A one-dimensional cluster A₂BC with contact forces

The real line holds two bosons A of mass 2, one particle B of mass 1 and one particle C of mass 1. H = Σpᵢ²/2mᵢ + Σgᵢⱼδ(xᵢ − xⱼ) over six pairs (ħ = 1), where g(AA) = 0, g(AB) = −2, g(AC) = 1 and g(BC) = −3. Is A₂BC stable, and where is the bottom E of its spectrum?

Decimal bounds, including those on the margin of stability, are rounded outwards (lower ones down, upper ones up). Percentages come from the printed bounds.

A pair of reduced mass μ has the cusp exp(−κ|x|), with κ = −μg: κ(AA) = 0 × 1 = 0, κ(AB) = 2 × 2/3 = 4/3, κ(AC) = −1 × 2/3 = −2/3 and κ(BC) = 3 × 1/2 = 3/2. So AB is bound at −½ × 4/3 × 2 = −4/3 and BC is bound at −½ × 3/2 × 3 = −9/4.

Hall–Post: the internal kinetic energy is the sum of the pairs' relative ones with weights (mᵢ + mⱼ)/6, and each weight divides that pair's energy. Dropping the AC repulsion leaves E ≥ −2 × (4/3)/(1/2) − (9/4)/(1/3) = −145/12 ≥ −12.0834.

Barta: E is at least the least Hψ/ψ of any positive ψ. The product ψ of the six cusps cancels every δ, and decays in each gap at the rate a = Σκ of the pairs spanning it. With vᵢ = −∂ᵢ ln ψ/mᵢ, the six orderings up to reflection have
ordering | a | v | Hψ/ψ = −Σ½mv² | probability
AABC | 2/3, 4/3, 1/6 | −1/3, −1/3, 7/6, 1/6 | −1/9 − 1/9 − 49/72 − 1/72 = −11/12 | 325/628
AACB | 2/3, 4/3, 25/6 | −1/3, −1/3, −17/6, 25/6 | −1/9 − 1/9 − 289/72 − 625/72 = −155/12 | 13/628
ABAC | 2/3, 13/6, 1/6 | −1/3, −3/2, 1, 1/6 | −1/9 − 9/8 − 1 − 1/72 = −9/4 | 50/157
ABCA | 2/3, 13/6, 2/3 | −1/3, −3/2, 3/2, 1/3 | −1/9 − 9/8 − 9/8 − 1/9 = −89/36 | 25/314
ACAB | 2/3, 13/6, 25/6 | −1/3, −3/2, −1, 25/6 | −1/9 − 9/8 − 1 − 625/72 = −131/12 | 2/157
BAAC | 25/6, 13/6, 1/6 | −25/6, 1, 1, 1/6 | −625/72 − 1 − 1 − 1/72 = −385/36 | 8/157
The least value, in AACB, proves E ≥ −155/12 ≥ −12.9167. The probabilities go as 1/Πa, and averaging gives E ≤ −1469/628 ≤ −2.3391.

The v need not be a gradient. Squaring ∂ᵢ + mᵢvᵢ proves E ≥ −max Σ½mv² whenever the separation speeds of two neighbours, before and after their exchange, add up to at least −2g: 0 for AA, 4 for AB, −2 for AC and 6 for BC. The optimum rounds to this, with v reversed and negated in mirror images.
ordering | v | Σ½mv²
AABC | −0.83, −0.83, 0.84, 2.48 | 4.8058
AACB | −0.1, −0.1, −1.99, 2.37 | 4.8085
ABAC | −1.41, −0.88, 1.45, 0.81 | 4.80585
ABCA | −1.3, −0.92, 2.08, 0.72 | 4.7948
ACAB | 0, −0.82, −0.93, 2.69 | 4.81915
BAAC | −2.78, 0.69, 0.69, 0 | 4.8164
In AACB, for instance, AA has 2 × 0 = 0, AC has −1.89 − 0.11 = −2 with ACAB and CB has 4.36 + 1.64 = 6 with AABC. Hence E ≥ −4.81915.

For an upper bound, let the rate in a gap depend freely on the two groups that it separates: a = 1.5 for A–ABC, 3.3 for B–A₂C, 1.2 for C–A₂B, 2.2 for A₂–BC and 2.8 for AB–AC.
ordering | probability | v | Σ½mv² | contacts Σga
AABC | 0.2923 | −0.75, −0.35, 1, 1.2 | 1.905 | −4.4 − 3.6 = −8
AACB | 0.1063 | −0.75, −0.35, −1.1, 3.3 | 6.735 | 2.2 − 9.9 = −7.7
ABAC | 0.2297 | −0.75, −1.3, 0.8, 1.2 | 2.768 | −3 − 5.6 + 1.2 = −7.4
ABCA | 0.1838 | −0.75, −1.3, 1.3, 0.75 | 2.815 | −3 − 8.4 + 1.5 = −9.9
ACAB | 0.0835 | −0.75, −1.3, −0.25, 3.3 | 6.915 | 1.5 + 2.8 − 6.6 = −2.3
BAAC | 0.1044 | −3.3, 0.25, 0.8, 1.2 | 6.868 | −6.6 + 1.2 = −5.4
The unrounded entries give E ≤ −3.7115, and sums of 3, 8 and 24 such functions, with identical particles told apart and then symmetrized, give −3.8193, −3.9427 and −3.9825 (0.95 s).

Against E ≤ −3.9825, relative gaps are 203% for Hall–Post, 224% for Barta and 21% for the unrounded v, whose bound is −4.8086 (8 ms). Dropping the AC repulsion lowers that to −5.849. Uncertified, the optimum's multipliers (and the trial state) give probability 0.206 (0.260) to AABC, 0.185 (0.215) to ABAC and 0.104 (0.173) to ABCA, the trial state's three likeliest orderings, while ⟨δ⟩ is 0.65 (0.84) for AA, 1.48 (1.30) for AB, 0.23 (0.55) for AC and 1.39 (1.28) for BC.

The same bound on the fragments gives thresholds of at least −3.4106 for A + ABC, at least −3.0558 for C + A₂B, −9/4 for A₂ + BC, −4/3 for AB + AC and 0 for B + A₂C. So A₂BC is stable, by at least 0.5719, or about 14% of |E|.